Blume–Capel model on the rhombohedral lattice of chains, with J₁, J₂, J₃, J₄, h and D

The infinite rhombohedral lattice of chains consists of the integer points (x, y, z) with x − y ≡ z mod 3, with metric R² = 10x² + 10xy + 10y² + z². Each site has a spin S = 0 or ±1, and H = Σ J SᵢSⱼ + Σ D Sᵢ² − Σ h Sᵢ, counting each pair once, with couplings labelled by symmetry class.

class | R² | example | pairs per site
1 | 9 | (0,0,0) to (0,0,3) | 1
2 | 11 | (0,0,0) to (1,0,1) | 3
3 | 14 | (0,0,0) to (0,1,2) | 3
4 | 26 | (0,0,0) to (1,0,4) | 3

Bound the ground-state energy per site, E₀, for (J₁, J₂, J₃, J₄, h, D) = (−3, 2, −1, 3, 1, 10), (6, 1, −5, 3, 13, 14) and (5, 4, −1, 2, 15, 10).

With spatial averages M = ⟨S⟩, Q = ⟨S²⟩ and C = ⟨SᵢSⱼ⟩, the energy per site is E = J₁C₁ + 3J₂C₂ + 3J₃C₃ + 3J₄C₄ − hM + DQ. An inequality that holds in every state of a small cluster can be averaged over all the cluster's symmetry images. That makes it a linear constraint on these moments in any configuration, periodic or not. Below, a, b, c, … are the values on a cluster's sites, in order, and brackets give the classes of their pairs. Each step adds a constraint that the last optimum violates, and minimizes E again. The steps were picked from a wider search, with the final certificate known.

For (−3, 2, −1, 3, 1, 10), E = −M + 10Q − 3C₁ + 6C₂ − 3C₃ + 9C₄. Term by term, E ≥ −22 at the moments (M, Q, C₁, C₂, C₃, C₄) = (1, 0, 1, −1, 1, −1).
On the site a (0,0,0), the integer N = a has ⟨N⟩ = M and ⟨N²⟩ = Q, so N(N−1) ≥ 0 gives L₁ = −M + Q ≥ 0. It was −1 at the last optimum; now linear programming gives E ≥ −21 at (0, 0, 1, −1, 1, −1).
On (0,0,0), (1,0,4) [in class 4], (a+b)(a+b+1) ≥ 0 gives L₂ = M + Q + C₄ ≥ 0. It was −1; now E ≥ −33/2 at (1/2, 1/2, 1, −1, 1, −1).
On the sites of L₂, (a+b)(a+b−1) ≥ 0 gives L₃ = −M + Q + C₄ ≥ 0. It was −1; now E ≥ −12 at (0, 0, 1, −1, 1, 0).
On (0,0,0), (1,0,1) [in class 2], (a+b)(a+b+1) ≥ 0 gives L₄ = M + Q + C₂ ≥ 0. It was −1; now E ≥ −11 at (0, 1, 1, −1, 1, −1).
On the triangle a (0,0,0), b (1,0,1), c (0,0,3) [ac in class 1; ab in 2; bc in 3], a² + b² + 2ab − ac − bc ≥ 0 in all 3³ states, so L₅ = 2Q − C₁ + 2C₂ − C₃ ≥ 0. It was −2; now E ≥ −5 at (0, 1, 1, −1, −1, −1).
On (0,0,0), (1,0,1), (0,1,2) [ab, bc in 2; ac in 3], ab + ac + bc ≥ −1 in all 3³ states, so L₆ = 1 + 2C₂ + C₃ ≥ 0. It was −2, but (0, 1, 1, −1/2, 0, −1) still reaches −5.
On the sites of L₅, ab − ac − bc ≥ −1 in all 3³ states, so L₇ = 1 − C₁ + C₂ − C₃ ≥ 0. It was −1/2, but (0, 1, −1, −1, 1, −1) still reaches −5.
On (1,0,−2), (0,0,0), (0,1,2) [ab, bc in 3; ac in 4], a² + c² − ab + 2ac − bc ≥ 0 in all 3³ states, so L₈ = Q − C₃ + C₄ ≥ 0. It was −1; now E ≥ −15/4 at (0, 3/4, 1/2, −1/2, 0, −3/4).
The certificate is E + 15/4 = (27/8)L₂ + (35/8)L₃ + (1/2)L₅ + (5/4)L₆ + (5/2)L₇ + (5/4)L₈, in which no term is negative. From above, a search of periodic cells suggests S = 0 where z ≡ 0, 4 mod 8; S = −1 for 1, 3, 6; otherwise S = +1 (8-site cell). Per cell SᵢSⱼ sums to 4 over 8, −12 over 24, 0 over 24 and −18 over 24 pairs, which matches the optimum, so E₀ = −15/4.
Relative to the ordering energy (a uniformly random configuration’s energy minus this one’s), 20/3 + 15/4 = 125/12, the gap went 175%, 166%, 122%, 79%, 70%, 12%, 12%, 12%, 0, and dropping one constraint reopens it to 22% (L₂), 36% (L₃), 2.4% (L₅), 12% (L₆), 12% (L₇) or 12% (L₈). For general couplings the multipliers are (12J₃ + 9J₄ + D − 6J₁ − 6J₂ − 4h)/8 on L₂, (12J₃ + 9J₄ + 4h + D − 6J₁ − 6J₂)/8 on L₃, (D − 3J₄)/2 on L₅, (2J₁ + 6J₂ + 3J₄ − D)/4 on L₆, (3J₄ − 2J₁ − D)/2 on L₇ and (6J₁ + 6J₂ − 12J₃ + 3J₄ − D)/4 on L₈. Varying h alone, the proof holds for −31/4 ≤ h ≤ 31/4.

For (6, 1, −5, 3, 13, 14), E = −13M + 14Q + 6C₁ + 3C₂ − 15C₃ + 9C₄. With L₁ to L₈, E ≥ −23 at (1, 1, −1, −1, 1, 0).
On the sites of L₈, (a−b+c)(a−b+c−1) ≥ 0 gives L₉ = −M + 3Q − 4C₃ + 2C₄ ≥ 0. It was −2; now E ≥ −59/4 at (1, 1, −1, −3/4, 1/2, 0).
On the sites of L₄, −a − b + ab ≥ −1 in all 3² states, so L₁₀ = 1 − 2M + C₂ ≥ 0. It was −7/4; now E ≥ −19/2 at (1, 1, −1, 1, 1/2, 0).
On the tetrahedron a (0,1,−1), b (0,0,0), c (1,0,1), d (0,0,3) [bd in 1; ab, bc in 2; ac, cd in 3; ad in 4], N = a+b−c+d has ⟨N⟩ = 2M and ⟨N²⟩ = 4Q + 2C₁ − 4C₃ + 2C₄, so N(N−1) ≥ 0 gives L₁₁ = −M + 2Q + C₁ − 2C₃ + C₄ ≥ 0. It was −1; now E ≥ −13/3 at (1/3, 1, −1/3, −1/3, 1/3, −2/3).
On the tetrahedron a (0,1,−1), b (0,0,0), c (1,0,1), d (0,0,3), add these lines, whose means follow the arrows:
  c − 2(a + b + d) → −5M
  a² + b² + d² → 3Q
  2bd → 2C₁
  2ab − bc → C₂
  −(ac + cd) → −2C₃
  2ad → 2C₄
Over 3⁴ states the least sum is −1, so L₁₂ = 1 − 5M + 3Q + 2C₁ + C₂ − 2C₃ + 2C₄ ≥ 0. It was −2/3; now E ≥ −34/9 at (1/9, 1, −4/9, −7/9, 5/9, −1/3).
On the sites of L₈, −ab + ac − bc ≥ −1 in all 3³ states, so L₁₃ = 1 − 2C₃ + C₄ ≥ 0. It was −4/9; now E ≥ −37/11 at (2/11, 8/11, −3/11, −7/11, 5/11, −1/11).
On a (0,1,−1), b (0,0,0), c (1,0,1), d (0,1,2), e (0,0,3) [ad, be in 1; ab, bc, cd, de in 2; ac, bd, ce in 3; ae in 4], N = 2a+b−c+d+2e has ⟨N⟩ = 5M and ⟨N²⟩ = 11Q + 8C₁ + 4C₂ − 6C₃ + 8C₄, so (N−1)(N−2) ≥ 0 gives L₁₄ = 2 − 15M + 11Q + 8C₁ + 4C₂ − 6C₃ + 8C₄ ≥ 0. It was −10/11; now E ≥ −28/9 at (1/3, 7/9, −2/9, −1/3, 5/9, 1/9).
The certificate is E + 28/9 = (7/6)L₉ + (16/9)L₁₀ + (32/9)L₁₁ + (1/9)L₁₂ + (2/3)L₁₃ + (5/18)L₁₄. Take S = −1 where z ≡ 0, 2 mod 9; S = 0 for 4, 7; otherwise S = +1 (9-site cell). Per cell SᵢSⱼ sums to −2 over 9, −9 over 27, 15 over 27 and 3 over 27 pairs, which matches the optimum, so E₀ = −28/9.
Relative to the ordering energy, 28/3 + 28/9 = 112/9, the gap went 160%, 94%, 51%, 9.8%, 5.4%, 2.0%, 0, and dropping one constraint reopens it to 7.1% (L₉), 2.7% (L₁₀), 16% (L₁₁), 0.71% (L₁₂), 2.1% (L₁₃) or 2.0% (L₁₄). The simpler choice of S = +1 where z ≡ 0 mod 2; otherwise S = 0 (2-site cell) has moments (1/2, 1/2, 0, 0, 1/2, 1/2), so the certificate's nonzero terms are L₁₃ = 1/2 and L₁₄ = 1, and it lies (2/3)·(1/2) + (5/18)·1 = 11/18 above the lower bound.

For (5, 4, −1, 2, 15, 10), E = −15M + 10Q + 5C₁ + 12C₂ − 3C₃ + 6C₄. With L₁ to L₁₄, E ≥ −68/11 at (12/121, 100/121, −67/121, −97/121, 73/121, 25/121).
On the sites of L₄, (a+b)(a+b−1) ≥ 0 gives L₁₅ = −M + Q + C₂ ≥ 0. It was −9/121; now E ≥ −241/40 at (1/5, 4/5, 3/40, −3/5, 1/5, −3/5).
On the sites of L₆, (a+2b+c)(a+2b+c−1) ≥ 0 gives L₁₆ = −2M + 3Q + 4C₂ + C₃ ≥ 0. It was −1/5; now E ≥ −626/107 at (9/107, 101/107, −86/107, −89/107, 71/107, 35/107).
On the parallelogram a (0,1,−1), b (0,0,0), c (0,1,2), d (0,0,3) [ac, bd in 1; ab, cd in 2; bc in 3; ad in 4], N = a+b+c+d has ⟨N⟩ = 4M and ⟨N²⟩ = 4Q + 4C₁ + 4C₂ + 2C₃ + 2C₄, so N(N−1) ≥ 0 gives L₁₇ = −2M + 2Q + 2C₁ + 2C₂ + C₃ + C₄ ≥ 0. It was −60/107; now E ≥ −43/8 at (1/4, 3/4, 1/8, −1/2, 1/4, −1/2).
On a (0,1,−1), b (0,0,0), c (1,0,1), d (0,1,2), e (0,0,3), add:
  −2(a + e) − 3(b + c + d) → −13M
  a² + b² + c² + d² + e² → 5Q
  2(ad + be) → 4C₁
  2(ab + bc + cd + de) → 8C₂
  2bd → 2C₃
  3ae → 3C₄
Over 3⁵ states the least sum is −3, so L₁₈ = 3 − 13M + 5Q + 4C₁ + 8C₂ + 2C₃ + 3C₄ ≥ 0. It was −1; now E ≥ −33/7 at (1/7, 5/7, −1/7, −4/7, 3/7, −1/7).
The certificate is E + 33/7 = (3/56)L₉ + (153/56)L₁₃ + (51/14)L₁₅ + (5/28)L₁₆ + (33/28)L₁₇ + (37/56)L₁₈. Take S = −1 where z ≡ 0, 2 mod 7; S = 0 for 4, 5; otherwise S = +1 (7-site cell). Per cell SᵢSⱼ sums to −1 over 7, −12 over 21, 9 over 21 and −3 over 21 pairs, which matches the optimum, so E₀ = −33/7.
Relative to the ordering energy, 20/3 + 33/7 = 239/21, the gap went 13%, 12%, 10%, 5.8%, 0, and dropping one constraint reopens it to 0.050% (L₉), 5.6% (L₁₃), 1.2% (L₁₅), 3.0% (L₁₇) or 5.8% (L₁₈). Dropping just L₁₆ costs nothing. As C₁ = −1/7 − (33/56)L₉ + (53/56)L₁₃ + (55/14)L₁₅ − (27/28)L₁₆ + (29/28)L₁₇ − (15/56)L₁₈, any configuration within ε of E₀ has −1/7 − 11ε ≤ C₁ ≤ −1/7 + (55/51)ε.

The searches whose results were kept took 0.6 s.